Bounds from concavity in the extended Hubbard model on a chain with triangles, four-rings and four sites per cell at n = 1/4

Spin-½ electrons move on an infinite one-dimensional lattice with sites A, B, C and D in each cell. Each cell's bonds, with the far end's cell offset in brackets, are of four types:
  α: A–C, B–D
  β: A–D, B–C
  γ: C–D
  δ: B–D(1), C–A(1)
Coordination numbers are 3 for A and B, and 4 for C and D.

  H = Σ_bonds [−t T_ij + V n_i n_j] + Σ_sites U d_i,

with T_ij = Σ_σ (c†_iσ c_jσ + h.c.), n_i = n_i↑ + n_i↓ and d_i = n_i↑ n_i↓. Here t = 1, V = 1 and U = 6. There are n = 1/4 electrons per site, or 1 per cell, and e is the ground-state energy per site. What do energy bounds at other values of V prove about w = ⟨∂H/∂V⟩ per site, in any ground state at V = 1?

Bounds on e and w are rounded outwards (lower ones down, upper ones up), and a tiny safety margin can shift even round values. Gaps come from the printed numbers.

Here w = 0.5⟨n_i n_j on α bonds⟩ + 0.5⟨n_i n_j on β bonds⟩ + 0.25⟨n_i n_j on γ bonds⟩ + 0.5⟨n_i n_j on δ bonds⟩, averaged over equivalent terms. The ground state at V = 1 is a trial state at any other V, so e(V) ≤ e(1) + (V − 1)w. A lower bound at a larger V therefore limits w from below, and one at a smaller V from above.

Lower bounds come from Anderson's argument. In a symmetry-averaged state equivalent terms have equal means, so one cell of H − μ Σ n_i has the same mean as any cluster operator h with the same total coefficient for each type of term. That mean is at least the lowest level of h over all particle numbers. The equivalent sites are A ~ B and C ~ D. The coefficients are optimized on the sites B0 C0 D0 D1, and then on A0 B0 C0 D0 A1 B1 C1 D1, there with T_ij and S_i·S_j allowed on further pairs (S_i the spin at i), in 6 s a point. Sites are named by position, so B1 is site B of cell 1. Upper bounds are from matrix-product states of bond dimension up to 56. The gap between the two is given relative to the energy that the upper bound gains over uncorrelated sites, filled at random so as to minimize just the on-site terms.

At V = 1, with sites numbered from 1 as listed, the coefficients on four sites, at μ = −2.5, round to
  h = −2 T_13 − 2 T_12 − T_23 − 2 T_14 + 12 d_1 + 4 d_2 + 4 d_3 + 4 d_4 + 2 n_1 n_3 + 2 n_1 n_2 + n_2 n_3 + 2 n_1 n_4 + 5 n_1 + 2 n_2 + 2 n_3 + n_4.
With 0, 1, 2, … electrons the lowest levels are about 0.00, −1.000, −0.37, 2.46, 7.42, 14.45, 23.63, 42.38, 72.00. The proved minimum gives e ≥ [−1.0001 − 2.5]/4 ≥ −0.876.

At V = 2, the coefficients on four sites, at μ = −2.5, round to
  h = −2 T_13 − 2 T_12 − T_23 − 2 T_14 + 12 d_1 + 4 d_2 + 4 d_3 + 4 d_4 + 4 n_1 n_3 + 4 n_1 n_2 + 2 n_2 n_3 + 4 n_1 n_4 + 5 n_1 + 2 n_2 + 2 n_3 + n_4.
The levels are about 0.00, −1.000, 0.17, 3.82, 9.07, 17.48, 28.66, 58.53, 100.00. The proved minimum gives e ≥ [−1.0001 − 2.5]/4 ≥ −0.876.

The table's other lower bounds, including all those on 8 sites, come from separate certificates that are not shown. Unless stated otherwise, what follows uses the better lower bound in each row.
V | lower bound, 4 sites | lower bound, 8 sites | upper bound | uncorrelated sites | gap
0 | −0.876 | −0.833 | – | – | –
0.25 | −0.876 | −0.820 | – | – | –
0.5 | −0.876 | −0.807 | −0.748 | 0.055 | 7.3%
0.75 | −0.876 | −0.795 | – | – | –
1 | −0.876 | −0.784 | −0.724 | 0.109 | 7.2%
1.5 | −0.876 | −0.763 | – | – | –
2 | −0.876 | −0.744 | −0.684 | 0.219 | 6.6%
3 | −0.876 | −0.711 | – | – | –
4 | −0.876 | −0.684 | – | – | –

The chords from V = 1 are:
  to 0: w ≤ (−0.724 + 0.833) ≤ 0.109
  to 0.25: w ≤ (−0.724 + 0.820)/0.75 ≤ 0.128
  to 0.5: w ≤ (−0.724 + 0.807)/0.5 ≤ 0.166
  to 0.75: w ≤ (−0.724 + 0.795)/0.25 ≤ 0.284
  to 1.5: w ≥ (−0.763 + 0.724)/0.5 ≥ −0.078
  to 2: w ≥ (−0.744 + 0.724) ≥ −0.020
  to 3: w ≥ (−0.711 + 0.724)/2 ≥ 0.006
  to 4: w ≥ (−0.684 + 0.724)/3 ≥ 0.013
So 0.013 ≤ w ≤ 0.109, from V = 4 and 0. The trial state has 0.045 (uncertified). With four sites the range is −0.051 to 0.152. The short chord to 1.5 is not the best, and over so small a step the gap 0.06 amounts to 0.12 in w.

At V = 0.5 the best chords go to 4 and 0: w ≥ (−0.684 + 0.748)/3.5 ≥ 0.018 and w ≤ (−0.748 + 0.833)/0.5 ≤ 0.170, against 0.052 in the trial state.
At V = 2 the best chords go to 4 and 0: w ≥ (−0.684 + 0.684)/2 ≥ 0.000 and w ≤ (−0.684 + 0.833)/2 ≤ 0.075, against 0.035 in the trial state.
These two ranges overlap, so they do not prove that w changes at all. Concavity also fills in the table: e(1.25) is at least the average of −0.784 and −0.763, so at least −0.774, and at most −0.724 + 0.25 × (0.109) ≤ −0.696.